Hydrogen in a spherical cavity with a screening cloud and a Robin wall: Temple and Lehmann bounds

In atomic units, H = −½∇² − 1/r + 3 − 4r² acts in the 3D continuum region r < 0.5, with ∂ψ/∂r = 0.25ψ at r = 0.5. The terms after the first two are the potential of a uniform cloud of charge −1 that fills the ball. Enclose E, the second level with ℓ = 0. Levels are counted within that sector.

Bounds, including intermediate ones, are rounded outwards (lower ones down, upper ones up). Gaps and percentages come from the printed numbers.

If E < ρ ≤ E₃, the third level, then (H − E)(H − ρ) ≥ 0. That gives Temple's E ≥ ⟨H⟩ − variance/(ρ − ⟨H⟩) whenever ⟨H⟩ < ρ. A polynomial with two nodes whose local energy Hψ/ψ is proved to exceed 114.7 shows that E₃ does too. Rounding down, take ρ = 114.

Put r = ½x and write the radial function as f(x). On 0 < x < 1,
  Hf = [−2x f″ − 4f′ − (2 − 3x + x³)f]/x.
The measure is x² dx, and f needs f′(1) = (1/8)f(1). The first three basis functions are
  f₁ = 7 + x,  Hf₁ = −18/x + 19 + 3x − 7x² − x³
  f₂ = 15x − 7x²,  Hf₂ = −60/x + 54 + 59x − 21x² − 15x³ + 7x⁴
  f₃ = 23x² − 15x³,  Hf₃ = −276 + 314x + 99x² − 45x³ − 23x⁴ + 15x⁵
i, j | ⟨fᵢ, fⱼ⟩ | ⟨fᵢ, Hfⱼ⟩ | ⟨Hfᵢ, Hfⱼ⟩
1, 1 | 601/30 | −922/35 | 136463/1260
1, 2 | 1097/60 | −5633/280 | 757151/2520
2, 2 | 17 | −3491/1260 | 1213363/1155
1, 3 | 1721/105 | −6557/420 | 928097/3465
2, 3 | 867/56 | 9799/1260 | 3187773/3080
3, 3 | 401/28 | 91001/3465 | 103837871/60060

The 2×2 secular equation ε² − 36.9543ε − 52.7714 ≈ 0 has roots −1.3767 and 38.332 (rounded up), so E ≤ 38.332. Lehmann's vector, which maximizes the Temple bound, is near
  f = 10f₁ − 11f₂ = 70 − 155x + 77x²,
  Hf = 480/x − 404 − 619x + 161x² + 155x³ − 77x⁴,
with ⟨H⟩ = 1835059/47880 ≈ 38.326 and variance 421.7. Subtracting 421.7/75.67 ≈ 5.573 gives E ≥ 32.75.
The 3×3 secular equation ε³ − 163.064ε² + 4483.54ε + 6486.82 ≈ 0 has roots −1.3772, 36.942 and 127.50 (rounded up), so E ≤ 36.942. Lehmann's vector is near
  f = 10f₁ − 3f₂ − 9f₃ = 70 − 35x − 186x² + 135x³,
  Hf = 2512 − 2973x − 898x² + 440x³ + 186x⁴ − 135x⁵,
with ⟨H⟩ ≈ 37.151 and variance 46.55. Subtracting 46.55/76.85 ≈ 0.606 gives E ≥ 36.545.

More polynomials close the gap, which is given relative to Δ = E₃ − E ≈ 78.0:
functions | Ritz upper | Temple with Ritz's vector | Lehmann lower | gap/Δ | seconds
2 | 38.4 | 32.7 | 32.7 | 0.073 | 0.003
3 | 36.95 | 36.24 | 36.54 | 0.0053 | 0.003
4 | 36.764 | 36.695 | 36.747 | 2.2e-4 | 0.004
5 | 36.75821 | 36.75494 | 36.75728 | 1.2e-5 | 0.005
7 | 36.7579796 | 36.7579771 | 36.7579784 | 1.5e-8 | 0.009

At ρ = 114, raising the lower bound from 36.54 to 36.7579784 closes 53% of the 3-function gap.

Local-energy bounds on the lowest level at four values of ℓ:
ℓ | lower | upper
0 | −1.378 | −1.377
1 | 7.431 | 7.432
2 | 21.054 | 21.055
3 | 39.384 | 39.385
So E lies above the lowest levels of ℓ = 0, 1 and 2, and below every level of ℓ = 3.